An expectation value from energy bounds for a three-term power-law potential in three dimensions

(a) A particle in three dimensions has H = −∇² + V with V = r/2 − 6/r + 2/r² (ħ²/2m = 1). E₀ is its lowest energy. Enclose ⟨1/r⟩₀, the average in the eigenstate of energy E₀.
(b) As in (a), with V = r/2 − 10/r + 2/r².
(c) As in (a), with V = r/2 − 16/r + 2/r².

Bounds are rounded outwards (lower ones down, upper ones up). Gaps and percentages come from the rounded numbers as printed.

(a) The ground state has no node, so work among radial states. Here ∇²ψ = ψ″ + 2ψ′/r, with weight r².

If H + λO ≥ e, then E₀ + λ⟨O⟩₀ ≥ e. With an upper bound on E₀, each sign of λ bounds ⟨O⟩₀ from one side. Here O = 1/r. Take ψ = (1 + 9r/10)φ with φ = r e^(−21r/10), so that ψ′/φ = −189r/100 − 3/10 + 1/r. Averaging over the normalized φ², ⟨rⁿ⁺¹⟩/⟨rⁿ⟩ = 5(n + 5)/21, so ⟨1/r²⟩ = 147/100, ⟨1/r⟩ = 21/20, ⟨r⟩ = 25/21, ⟨r²⟩ = 250/147 and ⟨r³⟩ = 1250/441. Then
  norm = ⟨81r²/100 + 9r/5 + 1⟩ = 135/98 + 15/7 + 1 = 443/98
  kinetic = ⟨35721r²/10000 + 567r/500 − 369/100 − 3/(5r) + 1/r²⟩ = 243/40 + 27/20 − 369/100 − 63/100 + 147/100 = 183/40
  potential = ⟨81r³/200 + 9r²/10 − 109r/25 − 459/50 − 12/(5r) + 2/r²⟩ = 225/196 + 75/49 − 109/21 − 459/50 − 63/25 + 147/50 = −23671/2100
and E₀ ≤ (183/40 − 23671/2100)/(443/98) < −1.4814. That decimal is used below.

For real W(r), integrating ‖ψ′ + Wψ‖² by parts gives H = A†A + U, with A = d/dr + W and U = V + div W − W², where div W = W′ + 2W/r (it is enough to treat ψ that vanish near r = 0). As A†A ≥ 0, H ≥ inf U, and a number lies under U if the difference can be written with no negative term.

With λ = 2, V becomes r/2 − 4/r + 2/r². For W = 4/3 − 1/r,
  div W = 8/(3r) − 1/r² and W² = 16/9 − 8/(3r) + 1/r²
  U = r/2 − 16/9 + 4/(3r)
  r(U + 11/72) = r²/2 − 13r/8 + 4/3 = (1/2)(r − 13/8)² + 5/384 ≥ 0
so H + 2O ≥ −11/72 > −0.153. Hence ⟨O⟩₀ ≥ (−11/72 + 1.4814)/2 = 14947/22500 > 0.664.

With λ = −2, V becomes r/2 − 8/r + 2/r². For W = 17/8 − 1/r,
  div W = 17/(4r) − 1/r² and W² = 289/64 − 17/(4r) + 1/r²
  U = r/2 − 289/64 + 1/(2r)
  r(U + 225/64) = r²/2 − r + 1/2 = (1/2)(r − 1)² ≥ 0
so H − 2O ≥ −225/64 > −3.516. Hence ⟨O⟩₀ ≤ (−225/64 + 1.4814)/(−2) = 81369/80000 < 1.018.

So 0.664 ≤ ⟨1/r⟩₀ ≤ 1.018, a gap of 75% of the observable's standard deviation (0.471). Numerically (uncertified) ⟨1/r⟩₀ ≈ 0.8532. On the same scale the lower bound misses it by 40%, and the upper by 35%.

(b) Take ψ = (1 + 2r/3)φ with φ = r e^(−3r), so that ψ′/φ = −2r − 5/3 + 1/r. Averaging over the normalized φ², ⟨rⁿ⁺¹⟩/⟨rⁿ⟩ = (n + 5)/6, so ⟨1/r²⟩ = 3, ⟨1/r⟩ = 3/2, ⟨r⟩ = 5/6, ⟨r²⟩ = 5/6 and ⟨r³⟩ = 35/36. Then
  norm = ⟨4r²/9 + 4r/3 + 1⟩ = 10/27 + 10/9 + 1 = 67/27
  kinetic = ⟨4r² + 20r/3 − 11/9 − 10/(3r) + 1/r²⟩ = 10/3 + 50/9 − 11/9 − 5 + 3 = 17/3
  potential = ⟨2r³/9 + 2r²/3 − 71r/18 − 112/9 − 22/(3r) + 2/r²⟩ = 35/162 + 5/9 − 355/108 − 112/9 − 11 + 6 = −6467/324
and E₀ ≤ (17/3 − 6467/324)/(67/27) = −4631/804 < −5.759. That decimal is used below.

With λ = 1, V becomes r/2 − 9/r + 2/r². For W = 7/3 − 1/r,
  div W = 14/(3r) − 1/r² and W² = 49/9 − 14/(3r) + 1/r²
  U = r/2 − 49/9 + 1/(3r)
  r(U + 209/45) = r²/2 − 4r/5 + 1/3 = (1/2)(r − 4/5)² + 1/75 ≥ 0
so H + O ≥ −209/45 > −4.645. Hence ⟨O⟩₀ ≥ (−209/45 + 5.759) = 10031/9000 > 1.114.

With λ = −1, V becomes r/2 − 11/r + 2/r². For W = 14/5 − 1/r,
  div W = 28/(5r) − 1/r² and W² = 196/25 − 28/(5r) + 1/r²
  U = r/2 − 196/25 + 1/(5r)
  r(U + 361/50) = r²/2 − 31r/50 + 1/5 = (1/2)(r − 31/50)² + 39/5000 ≥ 0
so H − O ≥ −361/50 = −7.22. Hence ⟨O⟩₀ ≤ (−361/50 + 5.759)/(−1) = 1461/1000 = 1.461.

So 1.114 ≤ ⟨1/r⟩₀ ≤ 1.461, a gap of 47% of the observable's standard deviation (0.738). Numerically (uncertified) ⟨1/r⟩₀ ≈ 1.2959. On the same scale the lower bound misses it by 25%, and the upper by 22%.

(c) The state ψ = r e^(−ar) has ⟨rⁿ⁺¹⟩/⟨rⁿ⟩ = (n + 5)/(2a), and kinetic energy a²/3. So ⟨H⟩ = a²/3 + 5/(4a) − 8a + 2a²/3, which has a minimum near a = 4.04, and a = 4 gives E₀ ≤ 16/3 + 5/16 − 32 + 32/3 = −251/16 < −15.687.

With λ = 1, V becomes r/2 − 15/r + 2/r². For W = 19/5 − 1/r,
  div W = 38/(5r) − 1/r² and W² = 361/25 − 38/(5r) + 1/r²
  U = r/2 − 361/25 + 1/(5r)
  r(U + 2763/200) = r²/2 − 5r/8 + 1/5 = (1/2)(r − 5/8)² + 3/640 ≥ 0
so H + O ≥ −2763/200 = −13.815. Hence ⟨O⟩₀ ≥ (−2763/200 + 15.6875) = 749/400 > 1.872.

With λ = −1, V becomes r/2 − 17/r + 2/r². For W = 64/15 − 1/r,
  div W = 128/(15r) − 1/r² and W² = 4096/225 − 128/(15r) + 1/r²
  U = r/2 − 4096/225 + 1/(15r)
  r(U + 446/25) = r²/2 − 82r/225 + 1/15 = (1/2)(r − 82/225)² + 13/50625 ≥ 0
so H − O ≥ −446/25 = −17.84. Hence ⟨O⟩₀ ≤ (−446/25 + 15.6875)/(−1) = 861/400 < 2.153.

So 1.872 ≤ ⟨1/r⟩₀ ≤ 2.153, a gap of 24% of the observable's standard deviation (1.16). Numerically (uncertified) ⟨1/r⟩₀ ≈ 2.0191. On the same scale the lower bound misses it by 13%, and the upper by 12%.